Random pinning in a harmonic breathing pyrochlore lattice: the zero-point energy

Atoms of mass 1 on the infinite breathing pyrochlore lattice (up and down tetrahedra share corners) have one displacement x each. A site has 3 up bonds and 3 down bonds. A bond costs ½K(x_i − x_j)², with K = 1 (up) and 2 (down), and each site has a tether x². Independently, with probability 1/2, each tether is removed.
Bound the quantum ground-state energy per atom, e, with ħ = 1.

Bounds and ranges, including those in percent, are rounded outwards (lower ends down, upper ends up). Gaps and other percentages come from the printed bounds.

Let ξ = 1 or 0 be the factor on a tether's stiffness, so that ξ_k = ⟨ξᵏ⟩ = 1/2 for every k ≥ 1. With D the force-constant matrix in mass-weighted coordinates, e = ½ tr √D per atom. This is 1.624370 to 1.624371 if every ξ = 1, and 1.447205 to 1.447236 if every ξ = 0. It is jointly concave in the ξ's and, as a trace norm, jointly convex in their square roots. By Jensen's inequality, the uniform crystal with ξ = 1/2 gives e ≤ 1.5399, and that with ξ = 1/4 = ⟨√ξ⟩² gives e ≥ 1.4948. Raising one ξ lowers D^(−1/2), and with it the slope of e in any other, so e is also concave in the probability. Two pure domains thus give e ≥ 1/2 × 1.624370 + 1/2 × 1.447205 ≥ 1.5357.

At most μ₀ = 1 mode per atom can have ω > 0. The moments μ_k = tr Dᵏ per atom are sums over closed walks on the atoms. Staying has the weight (9 + 2ξ)/m, and stepping along a bond −K/m. Using one tether j times brings a factor ξ_j:
μ₁ = 9 + 2ξ₁ = 10
μ₂ = 96 + 36ξ₁ + 4ξ₂ = 116
μ₃ = 1080 + 576ξ₁ + 108ξ₂ + 8ξ₃ = 1426
μ₄ = 12408 + 8640ξ₁ + 2184ξ₂ + 120ξ₁² + 288ξ₃ + 16ξ₄ = 18002

Now 2e sums ω over the modes, and μ_k sums ω²ᵏ. By Hölder's inequality, e ≤ ½√(μ₀μ₁) ≤ 1.5812 and e ≥ ½√(μ₁³/μ₂) ≥ 1.4680. Polynomials that are nonnegative for ω ≥ 0 and have no odd power beyond ω, summed over the modes, do better:
(ω − 2)²(ω − 4)²(ω² + 12ω + 44) = ω⁶ − 48ω⁴ + 1200ω² − 3456ω + 2816 ≥ 0, so 6912e ≤ 2816μ₀ + 1200μ₁ − 48μ₂ + μ₃, or e ≤ 1.5443.
ω(ω − 3)²(ω − 4)²(61ω³ + 854ω² + 4309ω + 8232) = 61ω⁸ − 3194ω⁶ + 64621ω⁴ − 762480ω² + 1185408ω ≥ 0, so 2370816e ≥ 762480μ₁ − 64621μ₂ + 3194μ₃ − 61μ₄, or e ≥ 1.5122.

Such polynomials with n double roots need the moments up to μ_2n, and the best roots are Gauss nodes. The moments are exact, from an expansion in the fluctuations of ξ with the listed number of terms.
n | μ_2n/μ_(2n−1) | terms | e ≥ | e ≤ | gap/upper bound | seconds from n − 1 to n
2 | 12.6 | 38 | 1.5246 | 1.5396 | 0.97% | 0.002
3 | 13.0 | 164 | 1.53478 | 1.53740 | 0.17% | 0.005
4 | 13.2 | 638 | 1.53616 | 1.53705 | 0.058% | 0.009
5 | 13.3 | 2468 | 1.536771 | 1.536977 | 0.013% | 0.02
6 | 13.4 | 9433 | 1.536879 | 1.536961 | 0.0053% | 0.06
8 | 13.5 | 133574 | 1.536946 | 1.536956 | 0.00065% | 1
In all, 1.536946 ≤ e ≤ 1.536956.

The random mixture lies 0.074% to 0.077% above two pure domains. At other probabilities, with n = 9:
probability | μ₁ | μ₂ | e ≥ | e ≤ | excess over domains
0.1 | 10.8 | 132 | 1.607027 | 1.607028 | 0.022% to 0.024%
0.25 | 10.5 | 126 | 1.580888 | 1.580889 | 0.050% to 0.052%
0.75 | 9.5 | 106 | 1.492455 | 1.492473 | 0.062% to 0.066%
0.9 | 9.2 | 100 | 1.465395 | 1.465451 | 0.030% to 0.037%